The Hartree–Fock weight in the tetrathiafulvalene radical cation, from energy moments

The tetrathiafulvalene radical cation, C₆H₄S₄⁺, has the SMILES C1=CSC(=C2SC=CS2)S1 when neutral, whose order numbers its heavy atoms. It is held planar, with these (y, z) in Å and their images under y → −y and z → −z: C1 (0.67, −3.14), S3 (−1.43, −1.62), C4 (0, −0.70). Hydrogens lie on the outer bisectors, with C–H = 1.09 Å. Ĥ is the Coulomb Hamiltonian of 11 of its 13 valence π electrons (92 electrons in all are frozen) in 9 orbitals: π₂² π₃² π₄² π₅² π₆² π₇¹ of Hartree–Fock (ROHF) in 6-31G, and the 3 virtual π combinations closest to the STO-3G space. Its rounded integrals define a finite-basis problem, not the continuum one. Energies are in mEh, with totals counted from E(ROHF) = −1818.989 Eh. The spin-averaged Fock levels are π₂ −709, π₃ −595, π₄ −585, π₅ −572, π₆ −507, π₇ −306 (18% each on C4 and C5), π₈ 38 (38% each on C4 and C5), π₉ 81 and π₁₀ 82. Percentages are uncertified weights of orbitals on atoms and, below, of vectors in excitations i → a of the ROHF determinant (only the largest are listed).

ψ is the lowest of 1512 ²B₃u states (in D₂h), with energy E₀. Bound w = |⟨Φ|ψ⟩|², for the ROHF determinant Φ, from its Lanczos coefficients a_k (diagonal) and b_k, which encode its energy moments, and a sharp floor under the second level. Bounds are rounded outwards. Widths are taken from the printed bounds; other table entries, intermediate steps and diagnostics use unrounded values.

As exceptions, (V/D)², the share of the variance and the share of the slack come from the printed numbers.

The second ²B₃u level (78% π₃ → π₇), rounded down, is β = 133. A verified Cholesky factorization of Ĥ − β plus a rank-one term proves that only ψ lies below it (this step needs the whole matrix, and is not timed below). So w is Φ's whole weight below 133. These are the heaviest excitations in ψ, each with the norm V and mean energy D of its part of ĤΦ, and the first-order weight (V/D)² (all uncertified):
excitation | coupling V | energy D | (V/D)² | weight in ψ
π₃ π₆ → π₉ π₁₀ | 97 | 1218 | 0.0063 | 0.017
π₂ π₃ → π₉ π₁₀ | 70 | 1379 | 0.0026 | 0.0063
π₃² → π₉² | 53 | 999 | 0.0028 | 0.0044
π₆² → π₁₀² | 48 | 852 | 0.0032 | 0.0044
π₃² → π₁₀² | 52 | 998 | 0.0027 | 0.0043

Their V² make up 47% of the variance, b₁² = 217.86². With a₁ = 0, Cantelli's inequality gives w ≥ 133²/(133² + 217.86²) ≈ 0.271. Next, a₂ = 769.13, so the Ritz values are 384.565 ∓ √(384.565² + 217.86²) = −57.42 and 826.55. As E₀ is below the first, averaging (Ĥ − 826.55)² in Φ gives w ≤ (217.86² + 826.55²)/883.97² ≈ 0.936 (Gauss). For the other side, the pivots of the Lanczos matrix minus β start from d₁ = −133, with d₂ = 769.13 − 133 + 217.86²/133 = 993.0. Closing the chain with a* = β + b₂²/d₂ = 133 + 301.35²/993.0 = 224.5 makes β an eigenvalue, with the levels −84.7, 133 and 945.3 (Gauss–Radau) and the lowest eigenvector (1, −0.3889, 0.3791). No spectrum with these moments has less weight below β (Chebyshev–Markov–Stieltjes), so w ≥ 1/(1 + 0.3889² + 0.3791²) ≈ 0.772.

Repeating this for 8 steps (9 ms to find a_k and b_k), the lowest levels also enclose E₀ (Lehmann, Ritz). The last column uses the uncertified w = 0.91990:
k | a_k | b_k | d_k | a* | E₀ ≥ | E₀ ≤ | w ≥ | w ≤ | width/(1 − w)
1 | 0 | 218 | −133 | −224 | −356.9 | 0 | 0.271 | 1 | 9.1
2 | 769 | 301 | 993 | 224 | −84.8 | −57.4 | 0.772 | 0.936 | 2.0
3 | 1395 | 451 | 1171 | 307 | −64.7 | −61.7 | 0.899 | 0.923 | 0.30
4 | 1543 | 682 | 1236 | 509 | −62.76 | −62.19 | 0.9154 | 0.9208 | 0.067
5 | 1663 | 692 | 1154 | 548 | −62.43 | −62.29 | 0.9188 | 0.9203 | 0.019
6 | 1680 | 767 | 1132 | 653 | −62.359 | −62.324 | 0.91959 | 0.92003 | 0.0055
7 | 1671 | 805 | 1019 | 769 | −62.344 | −62.331 | 0.91979 | 0.91996 | 0.0021
8 | 1845 | 837 | 1076 | 784 | −62.3386 | −62.3347 | 0.919863 | 0.919926 | 0.00079

At k = 3, 87% of the slack is in the lower bound, whose spectrum puts 0.031 at 133. The true second level has 6.4×10⁻⁵, and the heaviest excited levels have 0.012 at 622 (12% π₅ π₇ → π₈ π₉), 0.0088 at 636 (20% π₂ π₅ → π₇ π₉) and 0.0060 at 655 (10% π₄ π₅ → π₇ π₈), uncertified. Lowering β to 35 or −23 would leave w ≥ 0.850 or 0.631. Knowing E₀ = −62.34 would give Eckart's w ≥ 133/195.34 ≈ 0.680, and Gordon's w ≤ 1/(1 + (62.34/217.86)²) ≈ 0.925, and then [0.901, 0.921] at k = 2, [0.9178, 0.9201] at k = 3 and [0.91947, 0.91996] at k = 4.